Rabi model with a Stark term: bounds on ⟨a†a⟩

A doublet (σz = ±1, σ₊ = σ₋† = |↑⟩⟨↓|) couples to an untruncated oscillator a. In units of a's quantum,
H = a†a + σz + 0.1σz a†a + 0.8(a + a†)(σ₊ + σ₋).
Enclose ⟨a†a⟩ in the lowest of the states that H connects to |0,↓⟩ (no quanta).

Bounds are rounded outwards (lower ones down, upper ones up), and pivots are rounded down. Widths come from the printed numbers.

aσ₊ annihilates |0,↓⟩, and a†σ₊ and a†σ₋ alternately generate |0,↓⟩, |1,↑⟩, |2,↓⟩, |3,↑⟩, |4,↓⟩, …. In this chain d(n) = ⟨n|H|n⟩ and β(n) = ⟨n−1|H|n⟩², counting sites from 0.
|2j,↓⟩: d(2j) = 2j − 1 − 0.1(2j) = 1.8j − 1, β(2j) = 0.64(2j).
|2j+1,↑⟩: d(2j+1) = (2j+1) + 1 + 0.1(2j+1) = 2.2j + 2.1, β(2j+1) = 0.64(2j+1).
Thus d = −1, 2.1, 0.8, 4.3, 2.6, 6.5, 4.4, 8.7, … and β = 0, 0.64, 1.28, 1.92, 2.56, 3.2, 3.84, 4.48, ….

The lowest state is a trial state for H + εa†a, whose lowest level therefore obeys E(ε) ≤ E(0) + ε⟨a†a⟩. So E(0) is needed from above, and E(±ε) from below. The state ψ = (100, −31, 21, −6, 3, −1) has Σψ² = 11448 and Σdψ² = −10000 + 2018.1 + 352.8 + 154.8 + 23.4 + 6.5 = −7444.4, and the links subtract 2(3100√0.64 + 651√1.28 + 126√1.92 + 18√2.56 + 3√3.2) ≥ 6850.5, so ⟨H⟩ ≤ (−7444.4 − 6850.5)/11448 ≤ −1.2486. Its own value of a†a, (961 + 882 + 108 + 36 + 5)/11448 ≈ 0.174, is no bound.

For ε = 0.05, d(2j) = 1.9j − 1 and d(2j+1) = 2.3j + 2.15. For any weight q > 0, a link can lower the energy by at most qψ(n)² + (β/q)ψ(n−1)², by a completed square. So H ≥ diag R, with R(n) = d(n) − q(n) − β(n+1)/q(n+1) and q(0) = 0. The weights q(2j) = 0.64(2j) and q(2j+1) = 0.64(2j+1) give
R(2j) = 1.9j − 1 − 0.64(2j) − 1 = 0.62j − 2,
R(2j+1) = 2.3j + 2.15 − 0.64(2j+1) − 1 = 1.02j + 0.51.
Beyond site 5, R(n) ≥ R(6) = −0.14 ≥ x = −1.2407, so there the pivots of H − x, eliminated inwards by p(n) = d(n) − x − β(n+1)/p(n+1), are at least q(n). From q(6) = 3.84, rounding down:
p(5): 7.9907 − 3.84/3.84 → 6.9907
p(4): 4.0407 − 3.2/6.9907 → 3.5829
p(3): 5.6907 − 2.56/3.5829 → 4.9761
p(2): 2.1407 − 1.92/4.9761 → 1.7548
p(1): 3.3907 − 1.28/1.7548 → 2.6612
p(0): 0.2407 − 0.64/2.6612 → 0.0002
All are positive, so E(0.05) ≥ −1.2407.

For ε = −0.05, d(2j) = 1.7j − 1 and d(2j+1) = 2.1j + 2.05. The same q gives R(2j) = 0.42j − 2 and R(2j+1) = 0.82j + 0.41. Beyond site 5, R(n) ≥ R(6) = −0.74 ≥ x = −1.2585, and from q(6) = 3.84:
p(5): 7.5085 − 3.84/3.84 → 6.5085
p(4): 3.6585 − 3.2/6.5085 → 3.1668
p(3): 5.4085 − 2.56/3.1668 → 4.6001
p(2): 1.9585 − 1.92/4.6001 → 1.5411
p(1): 3.3085 − 1.28/1.5411 → 2.4779
p(0): 0.2585 − 0.64/2.4779 → 0.0002
So E(−0.05) ≥ −1.2585.

Hence ⟨a†a⟩ ≥ (−1.2407 + 1.2486)/0.05 = 0.158 and ⟨a†a⟩ ≤ (−1.2486 + 1.2585)/0.05 = 0.198. With more digits in the energies, and ⟨a†a⟩ ≈ 0.177 as the scale:
last site kept | ε | lower | upper | width/⟨a†a⟩
2 | ±0.1 | −0.26 | 1.24 | 8.5
2 | ±0.01 | −5.0 | 5.7 | 60
2 | ±0.001 | −53 | 54 | 605
5 | ±0.1 | 0.156 | 0.206 | 0.28
5 | ±0.01 | 0.170 | 0.184 | 0.079
5 | ±0.001 | 0.132 | 0.223 | 0.51
10 | ±0.1 | 0.156 | 0.205 | 0.28
10 | ±0.01 | 0.1746 | 0.1794 | 0.027
10 | ±0.001 | 0.17675 | 0.17722 | 0.0027

The curvature −E″(0) ≈ 0.47 adds about 0.47|ε| to the width at small ε, while errors in the energies are divided by |ε|. From the row with last site 10 and ε = ±0.001, 0.17675 ≤ ⟨a†a⟩ ≤ 0.17722.